Counting the levels of a hollow exponential well

In the continuum in three dimensions, H = −∇² + V(r) (ħ = 1, mass ½), with V(r) = −100r e^(−r). For E = −10, −18 and −26, limit the number N(ℓ) of levels below E with angular momentum ℓ, and the total Σ(2ℓ + 1)N(ℓ).

Limits and their constants are rounded outwards to the digits shown (lower ones down, upper ones up), before being turned into whole counts. The tables' limits and the percentages come from the printed numbers.

In t = ln r, N(ℓ) counts the levels of −d²/dt² − q below −λ², where λ = ℓ + ½ and q = r²(E − V). At E = −10, q = 100r³e^(−r) − 10r², which peaks at r ≈ 2.2 and vanishes at 0.112 and 3.58. As q ≤ 69.6 ≤ 8.5², only ℓ ≤ 7 can count (Hardy). Each nodal interval needs its own share of ∫q₊^p dt, where q₊ = max(q, 0) (Bargmann for p = 1, otherwise Glaser–Martin–Grosse–Thirring):
∫q₊ dt ≈ 74.677, times 1/2, gives N ≤ 37.34/λ
∫q₊² dt ≈ 3685.0, times 3/16, gives N ≤ 691.0/λ³
∫q₊⁴ dt ≈ 1.2666×10⁷, times 945/8192, gives N ≤ 1462000/λ⁷
Solvable wells in t, with y ∝ r^b, give both limits. Morse's c + A(2y − y²) has ⌈(√A − √(λ² − c))/|b| − ½⌉ levels. Pöschl and Teller's c + Ay/(1 + y)² has ⌈(√(A + b²/4) − 2√(λ² − c))/b − ½⌉ levels. A negative count means none. Interval arithmetic proves:
(a) Aimed at ℓ = 5, y = (r/2.2)^(5/4) allows q ≥ −41.49 + 110(2y − y²), so N ≥ ⌈7.890 − 4√(λ² + 41.49)/5⌉.
(b) Aimed at ℓ = 0, y = (r/2.3)² allows q ≥ −1.43 + 69(2y − y²), so N ≥ ⌈3.653 − √(λ² + 1.43)/2⌉.
(c) Aimed at ℓ = 5, y = (r/2)⁴ allows q ≤ 12.46 + 264y/(1 + y)², so N ≤ ⌈3.593 − √(λ² − 12.46)/2⌉ for λ² > 12.46.
(d) Aimed at ℓ = 0, y = (r/1.9)³ allows q ≤ 312y/(1 + y)², so N ≤ ⌈5.410 − 2λ/3⌉.
The table has the three integral limits that depend on λ, which are to be rounded down, and the lettered ones, which are to be rounded up. Then come the range that all the limits prove, and the true N from a validated node count.
ℓ | p=1 | p=2 | p=4 | (a) | (b) | (c) | (d) | proved | N
0 | 74.7 | 5530 | 188000000 | 2.72 | 3.004 | none | 5.08 | 4–6 | 4
1 | 24.9 | 205 | 85600 | 2.59 | 2.69 | none | 4.41 | 3–5 | 4
2 | 14.94 | 44.3 | 2400 | 2.36 | 2.26 | none | 3.75 | 3–4 | 3
3 | 10.7 | 16.2 | 228 | 2.02 | 1.80 | none | 3.08 | 3–4 | 3
4 | 8.30 | 7.59 | 39.2 | 1.60 | 1.32 | 2.20 | 2.41 | 2–3 | 2
5 | 6.79 | 4.16 | 9.61 | 1.11 | 0.83 | 1.49 | 1.75 | 2 | 2
6 | 5.75 | 2.52 | 2.99 | 0.56 | 0.34 | 0.87 | 1.08 | 1 | 1
7 | 4.98 | 1.64 | 1.10 | −0.02 | −0.15 | 0.29 | 0.41 | 0–1 | 1
The total, 120, is bracketed by 4 + 9 + 15 + 21 + 18 + 22 + 13 = 102 and 6 + 15 + 20 + 28 + 27 + 22 + 13 + 15 = 146. For ℓ ≤ 7, Bargmann alone allows 549, and all the integrals 434. Numerically, as λ rises from ½, N drops at λ ≈ 1.64, 3.86, 5.78 and 7.52. These have Σλ ≈ 18.80 and Σλ³ ≈ 680.3, which are 50% and 98% of their Lieb–Thirring limits, 37.34 and 691.0.

At E = −18, q = 100r³e^(−r) − 18r², which peaks at r ≈ 1.8 and vanishes at 0.226 and 2.71. As q ≤ 38.09 ≤ 6.5², only ℓ ≤ 5 can count. The integrals are about 35.802, 969.93 and 997350, so N ≤ 17.91/λ, 181.9/λ³ and 115100/λ⁷.
(a) Aimed at ℓ = 4, y = (r/1.8)^(3/2) allows q ≥ −18.25 + 56(2y − y²), so N ≥ ⌈4.488 − 2√(λ² + 18.25)/3⌉.
(b) Aimed at ℓ = 0, y = (r/1.9)² allows q ≥ −1.77 + 36(2y − y²), so N ≥ ⌈2.500 − √(λ² + 1.77)/2⌉.
(c) Aimed at ℓ = 4, y = (r/1.7)⁴ allows q ≤ 6.53 + 132y/(1 + y)², so N ≤ ⌈2.416 − √(λ² − 6.53)/2⌉ for λ² > 6.53.
(d) Aimed at ℓ = 0, y = (r/1.5)⁴ allows q ≤ 0.2 + 248y/(1 + y)², so N ≤ ⌈3.469 − √(λ² − 0.2)/2⌉.
ℓ | p=1 | p=2 | p=4 | (a) | (b) | (c) | (d) | proved | N
0 | 35.9 | 1460 | 14800000 | 1.62 | 1.78 | none | 3.36 | 2–4 | 3
1 | 11.94 | 53.9 | 6740 | 1.46 | 1.49 | none | 2.76 | 2–3 | 2
2 | 7.17 | 11.7 | 189 | 1.18 | 1.08 | none | 2.24 | 2–3 | 2
3 | 5.12 | 4.25 | 17.9 | 0.80 | 0.62 | 1.23 | 1.74 | 1–2 | 1
4 | 3.98 | 1.997 | 3.09 | 0.35 | 0.15 | 0.57 | 1.24 | 1 | 1
5 | 3.26 | 1.10 | 0.76 | −0.16 | −0.33 | −0.01 | 0.73 | 0 | 0
The total, 35, is bracketed by 2 + 6 + 10 + 7 + 9 = 34 and 4 + 9 + 15 + 14 + 9 = 51.

At E = −26, q = 100r³e^(−r) − 26r², which peaks at r ≈ 1.5 and vanishes at 0.380 and 2.08. As q ≤ 16.86 ≤ 4.5², only ℓ ≤ 3 can count. The integrals are about 13.248, 161.82 and 32785.4, so N ≤ 6.624/λ, 30.35/λ³ and 3783/λ⁷.
(a) Aimed at ℓ = 0, y = (r/1.5)² allows q ≥ −2.85 + 18(2y − y²), so N ≥ ⌈1.621 − √(λ² + 2.85)/2⌉.
(b) Aimed at ℓ = 2, y = (r/1.4)⁴ allows q ≤ 0.54 + 68y/(1 + y)², so N ≤ ⌈1.622 − √(λ² − 0.54)/2⌉ for λ² > 0.54.
(c) Aimed at ℓ = 0, y = (r/1.3)⁴ allows q ≤ 80y/(1 + y)², so N ≤ ⌈1.792 − λ/2⌉.
ℓ | p=1 | p=2 | p=4 | (a) | (b) | (c) | proved | N
0 | 13.3 | 243 | 485000 | 0.74 | none | 1.55 | 1–2 | 1
1 | 4.42 | 8.993 | 222 | 0.49 | 0.97 | 1.05 | 1 | 1
2 | 2.65 | 1.95 | 6.20 | 0.11 | 0.43 | 0.55 | 1 | 1
3 | 1.90 | 0.71 | 0.59 | −0.33 | −0.08 | 0.05 | 0 | 0
The total, 9, is bracketed by 1 + 3 + 5 = 9 and 2 + 3 + 5 = 10.